Weighted Anderson clusters for the spin-½ Heisenberg bond-alternating chain with four-spin exchange

Each cell n ∈ ℤ has spins aₙ and bₙ of length ½ (ħ = 1), and

H = Σₙ [aₙ·bₙ + 2 bₙ·aₙ₊₁ − 2 [(aₙ·bₙ)(aₙ₊₁·bₙ₊₁) + (bₙ·aₙ₊₁)(bₙ₊₁·aₙ₊₂)]].

Bound the ground-state energy per cell, e, by sharing each coupling among its copies in a finite cluster, equally and then optimally.

Gaps come from the printed, rounded bounds.

If the translates of K add up to H, then e is at least K's lowest level. All bounds are verified and rounded outwards. On the consecutive sites a₁, b₁, a₂, b₂, a₃ (written a₁…a₃), equal shares give

K = (1/2) (a₁·b₁ + a₂·b₂) + b₁·a₂ + b₂·a₃ − 2 [(a₁·b₁)(a₂·b₂) + (b₁·a₂)(b₂·a₃)].

The sectors of K begin at −2.817 for total spin ½ (5 multiplets), 0 for 3/2 (4) and 0.5 for 5/2 (1). The lowest is a root of 16λ³ + 64λ² + 48λ − 15. So e ≥ −2.817.

On a₁…a₄, equal shares give

K = (1/3) (a₁·b₁ + a₂·b₂ + a₃·b₃) + (2/3) (b₁·a₂ + b₂·a₃ + b₃·a₄) − (a₁·b₁)(a₂·b₂) − (a₂·b₂)(a₃·b₃) − (b₁·a₂)(b₂·a₃) − (b₂·a₃)(b₃·a₄).

The sectors of K begin at −2.743 for total spin ½ (14 multiplets), −1.369 for 3/2 (14), 0.058 for 5/2 (6) and 0.5 for 7/2 (1). So e ≥ −2.743.

The lowest multiplet has ⟨a₁·b₁⟩ = −0.22, ⟨a₂·b₂⟩ = −0.17 and ⟨a₃·b₃⟩ = −0.13; ⟨b₁·a₂⟩ = −0.662, ⟨b₂·a₃⟩ = −0.679 and ⟨b₃·a₄⟩ = −0.710; ⟨(a₁·b₁)(a₂·b₂)⟩ = 0.115 and ⟨(a₂·b₂)(a₃·b₃)⟩ = 0.087; ⟨(b₁·a₂)(b₂·a₃)⟩ = 0.491 and ⟨(b₂·a₃)(b₃·a₄)⟩ = 0.508. To first order, moving part of a positive coupling to a copy with a higher mean, or of a negative coupling to a copy with a lower mean, raises the level, though the joint optimum need not follow this for every copy. Optimizing and rounding gives

K = −0.1 a₁·b₁ + 0.9 a₂·b₂ + 0.2 a₃·b₃ + 1.2 b₁·a₂ + 2 b₂·a₃ − 1.2 b₃·a₄ − 1.5 (a₁·b₁)(a₂·b₂) − 0.5 (a₂·b₂)(a₃·b₃) + 0.5 (b₁·a₂)(b₂·a₃) − 2.5 (b₂·a₃)(b₃·a₄).

The sectors of K begin at −2.722 for total spin ½, −2.149 for 3/2, −1.174 for 5/2 and 0.5 for 7/2. So e ≥ −2.722. This cluster's −2.721 in the table below uses the shares before rounding.

Matrix-product states of bond dimension χ give e ≤ −2.634 (χ = 2), −2.6785 (χ = 4), −2.6823 (χ = 8) and −2.6824 (χ = 16 to 48). For 12 of the 20 clusters tried, picked by their results, the table has the lower bound with equal shares, that level's total spin, and the bound with optimized shares. A gap is the distance to −2.6824 as a fraction of |e| ≈ 2.6824.

cluster | spins | states | equal shares | total spin | gap | optimized | gap | time
a₁…a₃ | 5 | 32 | −2.817 | ½ | 5.0% | −2.816 | 5.0% | 0.01 s
b₁…a₄ | 6 | 64 | −2.816 | 0 | 5.0% | −2.816 | 5.0% | 0.02 s
a₁…a₄ | 7 | 128 | −2.743 | ½ | 2.3% | −2.721 | 1.4% | 0.07 s
b₁…a₅ | 8 | 256 | −2.745 | 0 | 2.3% | −2.721 | 1.4% | 0.1 s
a₁…a₅ | 9 | 512 | −2.722 | ½ | 1.5% | −2.698 | 0.58% | 0.1 s
a₁…b₅ | 10 | 1024 | −2.711 | 0 | 1.1% | −2.695 | 0.47% | 0.3 s
a₁…a₆ | 11 | 2048 | −2.713 | ½ | 1.1% | −2.6879 | 0.21% | 1 s
b₁…b₆ | 11 | 2048 | −2.713 | ½ | 1.1% | −2.6879 | 0.21% | 0.6 s
a₁…b₆ | 12 | 4096 | −2.702 | 0 | 0.73% | −2.6870 | 0.17% | 3 s
b₁…a₇ | 12 | 4096 | −2.712 | 0 | 1.1% | −2.6878 | 0.20% | 6 s
a₁…a₇ | 13 | 8192 | −2.707 | ½ | 0.92% | −2.6848 | 0.089% | 4 s
a₁…b₇ | 14 | 16384 | −2.698 | 0 | 0.58% | −2.6842 | 0.067% | 16 s

So −2.6842 ≤ e ≤ −2.6824. The lower bound comes from the row a₁…b₇, by a separate certificate that is not printed. Optimized, a₁…b₅ already beats the −2.698 of 14 spins with equal shares. On b₁…b₆ optimizing gains 0.0251. With the rest kept equal, reweighting aₙ·bₙ alone recovers 33% of the unrounded gain; bₙ·aₙ₊₁ alone, 50%; (aₙ·bₙ)(aₙ₊₁·bₙ₊₁) and (bₙ·aₙ₊₁)(bₙ₊₁·aₙ₊₂) alone, 73% (separate gains need not add up).

On a₁…b₇, the rounded shares below, listed from left to right, prove e ≥ −2.6843. This cluster's −2.6842 in the table above uses the shares before rounding. At the optimum, some state of the lowest level gives all copies of a term one mean. The means are uncertified.

term | copies' means at equal shares | new shares | common mean at the optimum | trial state
aₙ·bₙ | −0.16, −0.11, −0.08, −0.08, −0.08, −0.11, −0.16 | −0.02, 0.12, 0.23, 0.35, 0.22, 0.12, −0.02 | −0.092 | −0.087
bₙ·aₙ₊₁ | −0.70, −0.71, −0.73, −0.73, −0.71, −0.70 | 0.01, 0.39, 0.59, 0.62, 0.38, 0.01 | −0.723 | −0.726
(aₙ·bₙ)(aₙ₊₁·bₙ₊₁) | 0.07, 0.04, 0.03, 0.03, 0.04, 0.07 | −0.2, −0.31, −0.49, −0.49, −0.31, −0.2 | 0.038 | 0.033
(bₙ·aₙ₊₁)(bₙ₊₁·aₙ₊₂) | 0.52, 0.53, 0.54, 0.53, 0.52 | −0.04, −0.73, −0.47, −0.71, −0.05 | 0.536 | 0.539

Periodic rings have the uncertified energies per cell −2.6868 for 6 cells (below [−2.6842, −2.6824]), −2.6841 for 7 (inside) and −2.6831 for 8 (inside).

With coupling J on (aₙ·bₙ)(aₙ₊₁·bₙ₊₁) and (bₙ·aₙ₊₁)(bₙ₊₁·aₙ₊₂), the cluster a₁…a₄ has these rounded best shares. The upper bounds use χ ≤ 16.

J | equal-share bound | shares of aₙ·bₙ | bₙ·aₙ₊₁ | (aₙ·bₙ)(aₙ₊₁·bₙ₊₁) | (bₙ·aₙ₊₁)(bₙ₊₁·aₙ₊₂) | e ≥ | e ≤
−0.5 | −1.859 | 0.1, 0.7, 0.2 | 1.2, 1.3, −0.5 | −0.4, −0.1 | 0.4, −0.9 | −1.8411 | −1.8316
−1 | −2.149 | 0.1, 0.7, 0.2 | 1.2, 1.5, −0.7 | −0.7, −0.3 | 0.5, −1.5 | −2.132 | −2.113
−3 | −3.348 | −0.25, 1, 0.25 | 1.25, 2.25, −1.5 | −2.5, −0.5 | 0.5, −3.5 | −3.321 | −3.255
−4 | −3.960 | −0.5, 1.25, 0.25 | 1.25, 2.5, −1.75 | −3.25, −0.75 | 0.5, −4.5 | −3.927 | −3.831